Two-electron density-matrix bounds for singlet MoO₂, (10e, 10o)

The model geometry, chosen for the singlet, is C2v, with these bond lengths in Å: each Mo–O 1.69. Angle: O1–Mo–O2 106°. H is the Coulomb Hamiltonian of 10 electrons in the 10 natural orbitals of a ¹A₁ CASSCF/def2-SVP (core potential on Mo) solution, with 10 inner orbitals (5 a₁, 1 b₁, 4 b₂) kept full. This finite model is defined by its integrals in double precision, and its lower bounds say nothing about the continuum.

Orbitals (C2v labels; main atomic weights):
1 (a₁): π(Mo–O); O 2p 73%, Mo 4d 25%
2 (b₂): σ(Mo–O); O 2p 66%, Mo 4d 33%
3 (a₁): mixed; O 2p 78%, Mo 4d 18%
4 (a₂): π(Mo–O); O 2p 67%, Mo 4d 33%
5 (b₁): π(Mo–O); O 2p 74%, Mo 4d 25%
6 (a₂): π*(Mo–O); Mo 4d 65%, O 2p 32%
7 (b₁): π*(Mo–O); Mo 4d 64%, O 2p 24%, non-valence 12%
8 (b₂): σ*(Mo–O); Mo 4d 53%, O 2p 33%
9 (a₁): π*(Mo–O); Mo 4d 54%, O 2p 25%, non-valence 12%
10 (a₁): σ*(Mo–O); Mo 4d 33%, Mo 5s 25%, non-valence 25%

The determinant Φ with occupations |2222200000⟩ lies at −216.9993 hartree. E is H's lowest singlet eigenvalue, in millihartree (mEh) from there, and −E will be called the correlation energy. How closely does each positivity condition bound E, and what does it forbid?

Energy bounds are rounded outwards (lower ones down, upper ones up). The gaps and percentages that follow come from the printed numbers, and are rounded down where marked ≥.

⟨H⟩ is linear in the one- and two-electron density matrices (the moments), so its minimum under conditions that every state obeys is a lower bound, here certified in interval arithmetic. The minimizing moments are called the optimum. With annihilators a, occupations n = a†a and their total N, ⟨B†B⟩ ≥ 0 for any linear combination B of monomials aa (D), a†a† (Q) or a†a (G). For aaa (T1) or a†aa (T2), the three-electron terms cancel in ⟨B†B + BB†⟩ ≥ 0. The moments are spin-invariant, and obey the sum rules ⟨X(N − 10)⟩ = ⟨XS_z⟩ = 0 for X = 1 or a†a. So the 10 electrons form 15 singlet and 30 triplet pairs, as do the 10 holes. The 722 distinct moments fill blocks of these sizes.
operators | A₁ | A₂ | B₁ | B₂
D, Q, spin 0 | 19 | 12 | 12 | 12
D, Q, spin 1 | 9 | 12 | 12 | 12
G, spin 0 | 28 | 24 | 24 | 24
G, spin 1 | 28 | 24 | 24 | 24
T1, spin 1/2 | 84 | 82 | 82 | 82
T1, spin 3/2 | 24 | 32 | 32 | 32
T2, spin 1/2 | 256 | 248 | 248 | 248
T2, spin 3/2 | 108 | 114 | 114 | 114

H couples Φ by V = 174 mEh to a function with occupations |2221111000⟩ that lies Δ = 1076 above it, so those two alone reach about Δ/2 − √(V² + Δ²/4) = −27. Full CI (4,956 ¹A₁ functions) gives a state Ψ with the leading weights |2222200000⟩ 0.859, |2221111000⟩ 0.019, |2112200110⟩ 0.0096, |2212110100⟩ 0.0070, |2220220000⟩ 0.0068, |2121210100⟩ 0.0063 and occupations 1.972, 1.943, 1.939, 1.923, 1.920, 0.083, 0.074, 0.066, 0.057, 0.023. Ψ proves E ≤ −234.59 and is numerically exact, so a lower bound's gap to that is its own slack. Among cheaper upper bounds, CISD (99 functions) gives −204, CISDT (527 functions) gives −210 and CISDTQ (1,699 functions) gives −231.4.

In the ladder, Pauli caps each spin orbital at one electron. An eigenvalue is the least value of a condition's mean square over B with coefficients of norm 1, and the last column has those below −10⁻⁵ of the next two conditions, at each optimum.
conditions | E ≥ | gap | gap over −E | seconds | eigenvalues
D | −9668 | 9433.41 | 4021% | 0.2 | Q −4.0, G −20
D+Pauli | −8028 | 7793.41 | 3322% | 0.2 | Q −1.0, G −8.0
DQ | −1824 | 1589.41 | 678% | 0.3 | G −4.0, T1 −0.50
DG | −256.0 | 21.41 | 9.1% | 0.3 | Q −0.051, T1 −0.046
DQG | −250.75 | 16.16 | 6.9% | 0.4 | T1 −0.0093, T2 −0.014
DQG+T1 | −245.18 | 10.59 | 4.5% | 0.9 | T2 −0.0039
DQG+T2 | −237.05 | 2.46 | 1.0% | 7.3 | –
DQG+T1+T2 | −237.05 | 2.46 | 1.0% | 8.2 | –

D alone lets orbital 3 [mixed] hold 3.90 electrons, and Pauli closes 17% of the D gap.

The D+Pauli optimum violates Q, for example on orbitals 2 [σ(Mo–O)] and 3 [mixed]. For B = a†₂↑a†₃↓, B†B = (1−n₂↑)(1−n₃↓) = 1 − n₂↑ − n₃↓ + n₂↑n₃↓ has the mean 0.007 in Ψ, but −0.569 in that optimum. In all, Q closes 80% of the D+Pauli gap. Imposing this inequality alone gives E ≥ −8017, or 0.2% of the gain from Q. All of Q on these 2 orbitals gives E ≥ −7718, or 5.0% of that gain.

The DQ optimum violates G, for example on orbitals 5 [π(Mo–O)] and 7 [π*(Mo–O)]. For B = a†₅↑a₇↑, B†B = (1−n₅↑)n₇↑ = n₇↑ − n₅↑n₇↑ has the mean 0.022 in Ψ, but −1.500 in that optimum. In all, G closes 99% of the DQ gap. Imposing this inequality alone gives E ≥ −1815, or 0.6% of the gain from G. All of G on these 2 orbitals gives E ≥ −1813, or 0.7% of that gain.

The DG optimum violates Q, for example on orbitals 1, 5 [π(Mo–O)] and 7 [π*(Mo–O)]. Take B₁ = a†₇↑a†₇↓, B₂ = a†₅↑a†₅↓ and B₃ = a†₁↑a†₁↓.
rounded mean of | Ψ | DG
B₁†B₁ = (1−n₇↑)(1−n₇↓) = 1 − n₇↑ − n₇↓ + n₇↑n₇↓ | 0.938 | 0.936
B₂†B₂ = (1−n₅↑)(1−n₅↓) = 1 − n₅↑ − n₅↓ + n₅↑n₅↓ | 0.013 | 0.014
B₃†B₃ = (1−n₁↑)(1−n₁↓) = 1 − n₁↑ − n₁↓ + n₁↑n₁↓ | 0.003 | 0.002
B₁†B₂ = a₇↓a₇↑a†₅↑a†₅↓ = a†₅↑a†₅↓a₇↓a₇↑ | −0.081 | −0.104
B₁†B₃ = a₇↓a₇↑a†₁↑a†₁↓ = a†₁↑a†₁↓a₇↓a₇↑ | −0.006 | −0.037
B₂†B₃ = a₅↓a₅↑a†₁↑a†₁↓ = a†₁↑a†₁↓a₅↓a₅↑ | 0.001 | −0.008
For B = B₁ + 5B₂ + 5B₃, the last column gives ⟨B†B⟩ = 0.936 + 25×0.014 + 25×0.002 − 10×0.104 − 10×0.037 − 50×0.008 = −0.474, against 0.518 in Ψ. In all, Q closes 25% of the DG gap. Imposing this 3×3 block alone gains next to nothing. All of Q on these 3 orbitals gains next to nothing.

The DQG optimum violates T1, for example on orbitals 5 [π(Mo–O)] and 6, 7 [π*(Mo–O)]. For B = a₇↑a₆↑a₅↑ (braces are anticommutators), {B†, B} = n₅↑n₆↑n₇↑ + (1−n₅↑)(1−n₆↑)(1−n₇↑) = 1 − n₅↑ − n₆↑ − n₇↑ + n₅↑n₆↑ + n₅↑n₇↑ + n₆↑n₇↑ has the mean 0.001 in Ψ, but −0.003 in that optimum. In all, T1 closes 34% of the DQG gap. Imposing this inequality alone gives E ≥ −250.73, or 0.4% of the gain from T1. All of T1 on these 3 orbitals gives E ≥ −250.73, or 0.4% of that gain.

The DQG optimum violates T2, for example on orbitals 2 [σ(Mo–O)], 3 [mixed], 8 [σ*(Mo–O)] and 9 [π*(Mo–O)]. Take B₁ = a†₃↓a₉↑a₃↑ and B₂ = a†₃↓a₈↑a₂↑.
rounded mean of | Ψ | DQG
{B₁†, B₁} = n₃↑(1−n₃↓)n₉↑ + (1−n₃↑)n₃↓(1−n₉↑) = n₃↓ − n₃↑n₃↓ + n₃↑n₉↑ − n₃↓n₉↑ | 0.0150 | 0.0158
{B₂†, B₂} = n₂↑(1−n₃↓)n₈↑ + (1−n₂↑)n₃↓(1−n₈↑) | 0.0120 | 0.0042
{B₁†, B₂} = [(1−n₃↓) + n₃↓]a†₃↑a†₉↑a₈↑a₂↑ = a†₃↑a†₉↑a₈↑a₂↑ | −0.0115 | −0.0095
In the last column the cross term's size exceeds the Cauchy–Schwarz limit √(0.0158×0.0042) = 0.0081. For B = B₁ + 2B₂, ⟨B†B + BB†⟩ = 0.0158 + 4×0.0042 − 4×0.0095 = −0.0054, against 0.0170 in Ψ. In all, T2 closes 85% of the DQG gap. Imposing this 2×2 block alone gains next to nothing. All of T2 on these 4 orbitals gives E ≥ −250.70, or 0.4% of the gain from T2.

T2 closes 77% of the DQG+T1 gap. Its eigenvalue −0.0039 at that optimum belongs to B = 0.30 n₇↑a₄↑ − 0.30 a†₇↑a₆↑a₅↑ + 0.29 n₆↑a₄↑ − 0.23 a†₆↑a₇↑a₅↑ + 0.18 n₆↓a₄↑ + …

The optima's moments, here and above, are uncertified. In this selection, n with no arrow counts both spins, and S is an orbital's spin.
rounded mean of | Ψ | DQG+T1+T2 | DQG+T1 | DQG | DQ
n₁ | 1.972 | 1.971 | 1.968 | 1.968 | 1.000
n₂ | 1.943 | 1.940 | 1.936 | 1.935 | 1.000
n₃ | 1.939 | 1.935 | 1.930 | 1.926 | 1.000
n₄ | 1.923 | 1.921 | 1.915 | 1.911 | 1.000
n₅ | 1.920 | 1.918 | 1.911 | 1.908 | 1.000
n₆ | 0.083 | 0.085 | 0.091 | 0.094 | 1.000
n₇ | 0.074 | 0.076 | 0.083 | 0.088 | 1.000
n₈ | 0.066 | 0.069 | 0.073 | 0.072 | 1.000
n₉ | 0.057 | 0.060 | 0.066 | 0.070 | 1.000
n₁₀ | 0.023 | 0.024 | 0.026 | 0.027 | 1.000
a†₆↑a†₆↓a₄↓a₄↑ | −0.086 | −0.087 | −0.099 | −0.110 | −0.024
a†₇↑a†₇↓a₅↓a₅↑ | −0.081 | −0.082 | −0.093 | −0.102 | −0.005
a†₆↑a†₆↓a₅↓a₅↑ | −0.068 | −0.068 | −0.068 | −0.070 | 0.010
S₄·S₅ | −0.016 | −0.017 | −0.017 | −0.010 | 0.000
S₆·S₇ | −0.016 | −0.017 | −0.017 | −0.014 | 0.000

So −237.05 ≤ E ≤ −234.59. CISD provably holds at least 204/250.75 ≥ 81.3% of the correlation energy by DQG, and 204/237.05 ≥ 86.0% by DQG+T1+T2.